Sturmian bounds for LiH₂⁴⁺ as a bent triatomic

Nuclei 1–3, of charges 1, 3, 1, are fixed in the xy plane with R₁₂ = 1.5, R₂₃ = 2.25 and an angle of 120° at 2, which the x axis bisects. An electron in ℝ³, at distances r₁, r₂, r₃ from them, has H = −½Δ − 1/r₁ − 3/r₂ − 1/r₃ in atomic units. We enclose its ground energy E.

Bounds are rounded outwards (lower ones down, upper ones up), and the ratios Mv/v up for E's lower bound and down for its upper one. Gaps and percentages of −E come from the printed bounds.

The point group is Cs, and no two sites are equivalent. The table gives the distances Rᵢⱼ, the potential of the other charges Zⱼ, and ⟨H⟩ (rounded up) in each nucleus's own 1s orbital. Distances, overlaps and matrices are shown rounded, but used unrounded.
site | to 1 | to 2 | to 3 | Σ Zⱼ/Rᵢⱼ | 1s energy
1 | 0 | 1.5 | 3.27 | 2.31 | −2.55
2 | 1.5 | 0 | 2.25 | 1.11 | −5.61
3 | 3.27 | 2.25 | 0 | 1.64 | −2.08
Site 2 gives E ≤ −5.61, and merging all 5 units of charge gives E ≥ −12.5.

In the inner product of −½Δ + k²/2, k/rᵢ = Σₙ Pᵢₙ/n, where Pᵢₙ projects on the n² Sturmians of shell n about site i (hydrogen orbitals, all with exponent k). So H ≥ −k²/2 exactly when K = Σ ZᵢPᵢₙ/n is at most k (Birman–Schwinger). Past shell N, replacing 1/n by 1/(N+1) raises K and gives a lower bound on E, while replacing it by 0 gives an upper bound. As Σₙ Pᵢₙ = 1, either leaves a finite matrix.

For N = 1, K ≤ 2.5 + ½Σ ZᵢPᵢ₁, and that sum's nonzero eigenvalues are those of Mᵢⱼ = S(Rᵢⱼ)Zⱼ, with the overlap S(R) = (1+kR)e^(−kR). For a positive v, the top one lies between the least and greatest (Mv)ᵢ/vᵢ (Collatz–Wielandt). At k = 4.1, S(1.5) = 0.015, S(2.25) = 0.0010 and the rest are under 0.0005. Here are M and a v:
M | 1 | 2 | 3 | v | Mv/v
1 | 1 | 0.046 | <0.001 | 1 | 1.046
2 | 0.015 | 3 | 0.001 | 1 | 3.017
3 | <0.001 | 0.003 | 1 | 1 | 1.004
So K ≤ 2.5 + 3.017/2 ≤ 4.1, and E ≥ −8.405.
For the upper bound, K ≥ Σ ZᵢPᵢ₁. At k = 2.95, S(1.5) = 0.065, S(2.25) = 0.010 and S(3.27) = 0.00069. With v = 1 on {2} alone the least ratio is 3.000. So K reaches 3.000 ≥ 2.95, and E ≤ −4.35125.

More shells, with k tuned, give these bounds in interval arithmetic. Only functions invariant under Cs are needed, as the ground state is positive.
N | functions | tail 5/(N+1) | lower | upper | gap/(−E) | time
1 | 3 | 5/2 | −8.01 | −4.51 | 63% | 10 ms
2 | 12 | 5/3 | −6.74 | −4.62 | 38% | 10 ms
3 | 30 | 5/4 | −6.20 | −4.86 | 24% | 10 ms
4 | 60 | 1 | −5.94 | −5.12 | 15% | 20 ms
6 | 168 | 5/7 | −5.75 | −5.41 | 6.1% | 50 ms
8 | 360 | 5/9 | −5.69 | −5.51 | 3.2% | 0.1 s
12 | 1092 | 5/13 | −5.643 | −5.575 | 1.2% | 1.0 s
14 | 1680 | 1/3 | −5.635 | −5.588 | 0.84% | 2.8 s
From N = 8 to 14 the gap falls like N^−2.4. At N = 14 the printed upper bound still doesn't beat site 2's single orbital, −5.61. An uncertified Ritz calculation in 174 Gaussians gives −5.616.

A cut only misprices the weight beyond it. Here, uncertified, are the N = 14 trial state's weights ⟨Pᵢₙ⟩ in percent, the Gaussians' ⟨1/rᵢ⟩ = −∂E/∂Zᵢ, and the same derivative of the N = 2 lower bound.
site | n=1 | 2 | 3 | 4 | 5 | 6 | 7 | n>7 | ⟨1/rᵢ⟩ | at N=2
1 | 0.5 | 5.1 | 19.7 | 26.4 | 13.0 | 8.6 | 5.2 | 21.5 | 0.679 | 1.23
2 | 98.4 | 1.6 | <0.1 | <0.1 | <0.1 | <0.1 | <0.1 | <0.1 | 2.99 | 3.64
3 | <0.1 | 0.2 | 2.1 | 9.9 | 20.3 | 17.1 | 9.6 | 40.8 | 0.444 | 1.21
So ⟨−½Δ⟩ ≈ −5.616 + 0.679 + 3×2.99 + 0.444 ≈ 4.5. Cutting only some sites from 8 shells to 2 drops the lower bound from −5.684 to −6.262 for {3} (10% of −E), −6.082 for {1} (7.1%) and −5.685 for {2} (0.018%).

Changing the charge of {2}, at N = 8:
charge | E
0.75 | [−1.4141, −1.4064]
1.5 | [−2.281, −2.260]
2.25 | [−3.686, −3.611]
3 | [−5.69, −5.51]
3.75 | [−8.27, −7.95]
4.5 | [−11.44, −10.94]
E is concave in it, with slope −⟨1/r₂⟩. So the chords from 3 to 2.25 and 3.75 prove 2.4 ≤ ⟨1/r₂⟩ ≤ 3.68.